Ground-state bootstrap of a loop of three Josephson junctions

Superconducting islands 1 and 2 and the ground, 0, are joined by the junctions 1–0, 1–2 (area 0.5, flux phase π/2) and 2–0 (area 0.5). A junction of the default area, 1, has capacitance C and Josephson energy 4, in units of e²/2C. H = 4nᵀc⁻¹n + V, where c is the capacitance matrix in units of C, nⱼ = −i ∂/∂φⱼ counts Cooper pairs, with no cut-off, and
  V = −4 cos φ₁ − 2 cos φ₂ + 2 sin(φ₁ − φ₂).
Bound the ground energy E₀ on both sides.

Bounds, including derived ones, are rounded outwards (lower ones down, upper ones up). Gaps and growth factors come from the printed numbers.

Here c = [1.5, −0.5; −0.5, 1], so the charging energy is 3.2n₁² + 3.2n₁n₂ + 4.8n₂². For an angle θ, write i[H, θ] = 2κm with [θ, m] = i, and V′ = i[m, V]. The stationarity of m sin tθ is the recursion 2κt⟨m cos tθ m⟩ = ⟨V′ sin tθ⟩ − ½κt³⟨cos tθ⟩. For instance, at t = 1:
  θ = φ₁: κ = 3.2, m = n₁ + 0.5n₂, V′ = 4 sin φ₁ + sin φ₂ + cos(φ₁ − φ₂)
    ⟨m cos θ m⟩ = (20 − 16⟨cos φ₁⟩ + 5⟨sin φ₂⟩ − 20⟨cos 2φ₁⟩ − 5⟨cos(φ₁ + φ₂)⟩ + 5⟨cos(φ₁ − φ₂)⟩ + 5⟨sin(2φ₁ − φ₂)⟩)/64
  θ = φ₁ − φ₂: κ = 4.8, m = (n₁ − 2n₂)/3, V′ = (4 sin φ₁ − 4 sin φ₂ + 6 cos(φ₁ − φ₂))/3
    ⟨m cos θ m⟩ = (10⟨cos φ₁⟩ + 10⟨cos φ₂⟩ − 36⟨cos(φ₁ − φ₂)⟩ − 10⟨cos(2φ₁ − φ₂)⟩ − 10⟨cos(φ₁ − 2φ₂)⟩ + 15⟨sin(2φ₁ − 2φ₂)⟩)/144
  θ = φ₂: κ = 4.8, m = (n₁ + 3n₂)/3, V′ = (4 sin φ₁ + 6 sin φ₂ − 4 cos(φ₁ − φ₂))/3
    ⟨m cos θ m⟩ = (15 − 10⟨sin φ₁⟩ − 36⟨cos φ₂⟩ − 10⟨cos(φ₁ + φ₂)⟩ + 10⟨cos(φ₁ − φ₂)⟩ − 15⟨cos 2φ₂⟩ + 10⟨sin(φ₁ − 2φ₂)⟩)/144

For a real periodic F, H is the local energy ε = (H exp F)/exp F plus a positive form in the operators ∂ⱼ − ∂ⱼF. Take
  F = 0.6 cos φ₁ + 0.3 cos φ₂ − 0.3 sin(φ₁ − φ₂)
  ∂₁F = −0.6 sin φ₁ − 0.3 cos(φ₁ − φ₂)
  ∂₂F = −0.3 sin φ₂ + 0.3 cos(φ₁ − φ₂)
  ε = −1.008 − 2.08 cos φ₁ + 0.288 sin φ₁ − 0.56 cos φ₂ − 0.288 sin φ₂ + 0.576 cos 2φ₁ + 0.288 cos(φ₁ + φ₂) − 0.288 cos(φ₁ − φ₂) + 0.56 sin(φ₁ − φ₂) + 0.216 cos 2φ₂ − 0.288 sin(2φ₁ − φ₂) − 0.288 sin(φ₁ − 2φ₂) − 0.216 cos(2φ₁ − 2φ₂)
A sum of squares proves ε ≥ −3.49, so E₀ ≥ −3.49. With more harmonics,
  F = 0.8 cos φ₁ + 0.03 sin φ₁ + 0.29 cos φ₂ − 0.05 cos 2φ₁ − 0.29 sin(φ₁ − φ₂)
  ε = −1.44512 − 1.184 cos φ₁ + 0.35552 sin φ₁ − 0.59408 cos φ₂ − 0.3712 sin φ₂ + 0.38256 cos 2φ₁ + 0.0768 sin 2φ₁ + 0.3712 cos(φ₁ + φ₂) + 0.06032 sin(φ₁ + φ₂) − 0.3712 cos(φ₁ − φ₂) + 0.59408 sin(φ₁ − φ₂) + 0.20184 cos 2φ₂ − 0.256 cos 3φ₁ − 0.0096 sin 3φ₁ − 0.0464 cos(2φ₁ + φ₂) + 0.06032 cos(2φ₁ − φ₂) − 0.3712 sin(2φ₁ − φ₂) − 0.26912 sin(φ₁ − 2φ₂) + 0.016 cos 4φ₁ + 0.0464 sin(3φ₁ − φ₂) − 0.20184 cos(2φ₁ − 2φ₂)
Now ε ≥ −3.15, so E₀ ≥ −3.15.

At level L, an operator O combines products of up to L of V's exponentials, and of up to L − 1 with one nⱼ. Every state has ⟨O†O⟩ ≥ 0, and the ground state is stationary and has ⟨O†[H, O]⟩ ≥ 0 too. The least and greatest ⟨H⟩ that they allow bound E₀, by exactly checked semidefinite duals. The gap is from the lower bound to the best trial energy, relative to the energy gained from V, −E₀ ≈ 2.54.

L | operators | lower, from ⟨O†O⟩ alone | lower | upper | gap | seconds
1 | 9 | −3.13 | −2.90 | none | 0.14 | 0.06
2 | 33 | −2.583 | −2.5407 | −1.10 | 0.0017 | 1

Trial states give E₀ ≤ −2.31 (a product state) and E₀ ≤ −2.5365 (all |nⱼ| ≤ 15). With constraints left out at level 2:

restriction | lower | distance from the best trial energy grows by
only multiples of one term's angle | −2.5461 | ×2.3
no product of two exponentials | −2.612 | ×18
no new operator uses φ₁ | −2.628 | ×22
no new operator uses φ₁ − φ₂ | −2.569 | ×7.7
no new operator uses φ₂ | −2.569 | ×7.7

The constraints bound other means too. The last two columns are uncertified.

mean of | certified at level 2, with ⟨H⟩ ≤ the trial energy | an optimum of ⟨O†O⟩ ≥ 0 at level 1 | product state
cos φ₁ | [0.657, 0.680] | 0.68 | 0.68
sin(φ₁ − φ₂) | [−0.390, −0.364] | −0.43 | −0.20
cos φ₂ | [0.364, 0.390] | 0.43 | 0.38
n₁² | [0.345, 0.377] | 0.28 | 0.32
n₁n₂ | [−0.084, −0.070] | −0.067 | 0 within 10⁻⁴
cos(φ₁ − φ₂) | [0.259, 0.285] | 0.32 | 0.23
n₂² | [0.142, 0.166] | 0.13 | 0.11

With a flux phase of 0 on junction 1–2 instead, level 2 and a trial state put E₀ in [−3.0197, −3.0131], lower by at least 0.472. With a flux phase of π on junction 1–2 instead, level 2 and a trial state put E₀ in [−1.9028, −1.9012], higher by at least 0.633. Second-order perturbation theory gives −3.333, which is provably too low. The harmonic approximation min V + ½Σω, with min V ≈ −7.041 and ω ≈ 5.08, 5.44, gives −1.781, which is provably too high.